Critical couplings of the tail 1/r⁶ − 1/r⁹ outside a hard core, from Birman–Schwinger traces

In the continuum in three dimensions, H = −∇² − g v(r) (ħ = 1, mass ½), with v(r) = 1/r⁶ − 1/r⁹ outside a hard core at r = 1, where the wavefunction vanishes. Bound states with ℓ = 0 appear at couplings g₁ < g₂ < …. Bound the first two from the sums Tₙ = Σⱼ gⱼ⁻ⁿ, then repeat for ℓ = 1 and for ℓ = 2.

Bounds are rounded outwards (lower ones down, upper ones up). Percentages come from the printed numbers.

At zero energy the decaying radial function is f/r, with f″ = −g v f and f(∞) = 1. It fits the core when the Jost function D(g) = f(1) vanishes. In f = Σ(−g)ⁿfₙ, with f₀ = 1, the step from v fₙ to fₙ₊₁ turns r^(−p) into r^(2−p)/((p − 2)(p − 1)). With D = Σ(−g)ⁿdₙ:

v f₀ = 1/r⁶ − 1/r⁹
f₁ = 1/(20r⁴) − 1/(56r⁷)
d₁ = 1/20 − 1/56 = 9/280 ≈ 0.03214286
v f₁ = 1/(20r¹⁰) − 19/(280r¹³) + 1/(56r¹⁶)
f₂ = 1/(1440r⁸) − 19/(36960r¹¹) + 1/(11760r¹⁴)
d₂ = 1/1440 − 19/36960 + 1/11760 = 103/388080 ≈ 0.0002654092
v f₂ = 1/(1440r¹⁴) − 67/(55440r¹⁷) + 31/(51744r²⁰) − 1/(11760r²³)
f₃ = 1/(224640r¹²) − 67/(13305600r¹⁵) + 31/(17696448r¹⁸) − 1/(5433120r²¹)
d₃ = 1/224640 − 67/13305600 + 31/17696448 − 1/5433120 ≈ 9.838008×10⁻⁷
d₄ ≈ 2.062157×10⁻⁹, d₅ ≈ 2.775569×10⁻¹², d₆ ≈ 2.600189×10⁻¹⁵

Decimals are shown rounded, and later steps use unrounded values. D is the determinant Π(1 − g/gⱼ) of a positive kernel, so T₁ = d₁, T₂ = d₁T₁ − 2d₂, and so on by Newton's identities:

T₂ = 81/78400 − 103/194040 = 557/1108800 ≈ 0.00050234488
T₃ = 557/34496000 − 103/12073600 + 158429/53679225600 ≈ 0.000010567192
T₄ ≈ 3.39659753×10⁻⁷ − 1.33326949×10⁻⁷ + 3.1622170×10⁻⁸ − 8.248628×10⁻⁹ ≈ 2.2970635×10⁻⁷
T₅ ≈ 5.0205898×10⁻⁹, T₆ ≈ 1.0984364×10⁻¹⁰

Positivity means Tₙ^(−1/n) < g₁ < Tₙ₋₁/Tₙ. By Bonferroni's inequalities, the first zero of D cut off at order n is a lower bound for odd n and an upper one for even n. A validated node count gives 45.6956744 < g₁ < 45.6956745, and brackets give each printed bound's relative error, from the middle of that interval.

n | Tₙ^(−1/n) | Tₙ₋₁/Tₙ | zero at order n
1 | 31.1 (32%) | none | 31.1 (32%)
2 | 44.6 (2.4%) | 64.0 (40%) | none
3 | 45.57 (0.28%) | 47.6 (4.2%) | 45.09 (1.3%)
4 | 45.677 (0.041%) | 46.01 (0.69%) | 45.736 (0.088%)
5 | 45.6929 (0.0061%) | 45.753 (0.13%) | 45.6939 (0.0039%)
6 | 45.69522 (0.00099%) | 45.707 (0.025%) | 45.695730 (0.00012%)

Four traces also define a 2×2 Ritz problem, (T₁ − gT₂)(T₃ − gT₄) = (T₂ − gT₃)², or g² − 556.8713g + 23430.88 = 0. Its roots G₁ ≈ 45.8512 and G₂ ≈ 511.02 give g₁ ≤ 45.86, 1.9 times closer than T₃/T₄, and g₂ ≤ 512. Taking G₂⁻⁴ ≈ 1.47×10⁻¹¹ out of T₄ raises that trace's bound from 45.67796 to g₁ ≥ 45.67869, which removes 4.1% of its error. Taking G₁⁻² ≈ 0.00047566 out of T₂ gives g₂ ≥ 193, which is 17% below the node count's g₂ ≈ 232.05.

For ℓ = 1, the divisor is (p − 2)(p + 1):
v f₀ = 1/r⁶ − 1/r⁹
f₁ = 1/(28r⁴) − 1/(70r⁷)
d₁ = 1/28 − 1/70 = 3/140 ≈ 0.02142857
v f₁ = 1/(28r¹⁰) − 1/(20r¹³) + 1/(70r¹⁶)
f₂ = 1/(2464r⁸) − 1/(3080r¹¹) + 1/(16660r¹⁴)
d₂ = 1/2464 − 1/3080 + 1/16660 = 207/1466080 ≈ 0.0001411928
v f₂ = 1/(2464r¹⁴) − 9/(12320r¹⁷) + 141/(366520r²⁰) − 1/(16660r²³)
f₃ = 1/(443520r¹²) − 1/(369600r¹⁵) + 47/(46181520r¹⁸) − 1/(8396640r²¹)
d₃ = 1/443520 − 1/369600 + 47/46181520 − 1/8396640 = 827/1847260800 ≈ 4.476899×10⁻⁷
d₄ ≈ 8.328635×10⁻¹⁰
T₂ = 9/19600 − 207/733040 = 81/458150 ≈ 0.0001767980
T₃ = 243/64141000 − 621/205251200 + 827/615753600 = 1621/769692000 ≈ 2.106037×10⁻⁶
T₄ ≈ 4.512937×10⁻⁸ − 2.496261×10⁻⁸ + 9.593355×10⁻⁹ − 3.331454×10⁻⁹ ≈ 2.642866×10⁻⁸
Then g² − 818.0161g + 58496.13 = 0, so 78.432 ≤ g₁ ≤ 79.18 and, from T₂, 240 ≤ g₂ ≤ 739.

For ℓ = 2, the divisor is (p − 2)(p + 3):
v f₀ = 1/r⁶ − 1/r⁹
f₁ = 1/(36r⁴) − 1/(84r⁷)
d₁ = 1/36 − 1/84 = 1/63 ≈ 0.01587302
v f₁ = 1/(36r¹⁰) − 5/(126r¹³) + 1/(84r¹⁶)
f₂ = 1/(3744r⁸) − 5/(22176r¹¹) + 1/(22344r¹⁴)
d₂ = 1/3744 − 5/22176 + 1/22344 = 23/266266 ≈ 0.00008637979
d₃ ≈ 2.381537×10⁻⁷, d₄ ≈ 3.969165×10⁻¹⁰
T₂ = 1/3969 − 23/133133 = 122/1540539 ≈ 0.00007919306
T₃ = 122/97053957 − 23/16774758 + 22493279/31482865814400 ≈ 6.003860×10⁻⁷
T₄ ≈ 9.529936×10⁻⁹ − 6.840680×10⁻⁹ + 3.780217×10⁻⁹ − 1.587666×10⁻⁹ ≈ 4.881807×10⁻⁹
Then g² − 1145.386g + 124642.5 = 0, so 119.63 ≤ g₁ ≤ 121.8 and, from T₂, 291 ≤ g₂ ≤ 1024.

In these two cases node counts give g₁ ≈ 78.524 and 119.95, and g₂ ≈ 301.49 and 379.84, so g₂/g₁ goes from 5.08 to 3.84 and 3.17. Bargmann's 1/T₁ now falls short of g₁ by 41% and 47%, and T₂^(−1/2) by 4.2% and 6.3%. Since 121.8 < 193, the first ℓ = 2 level binds before the second ℓ = 0 level.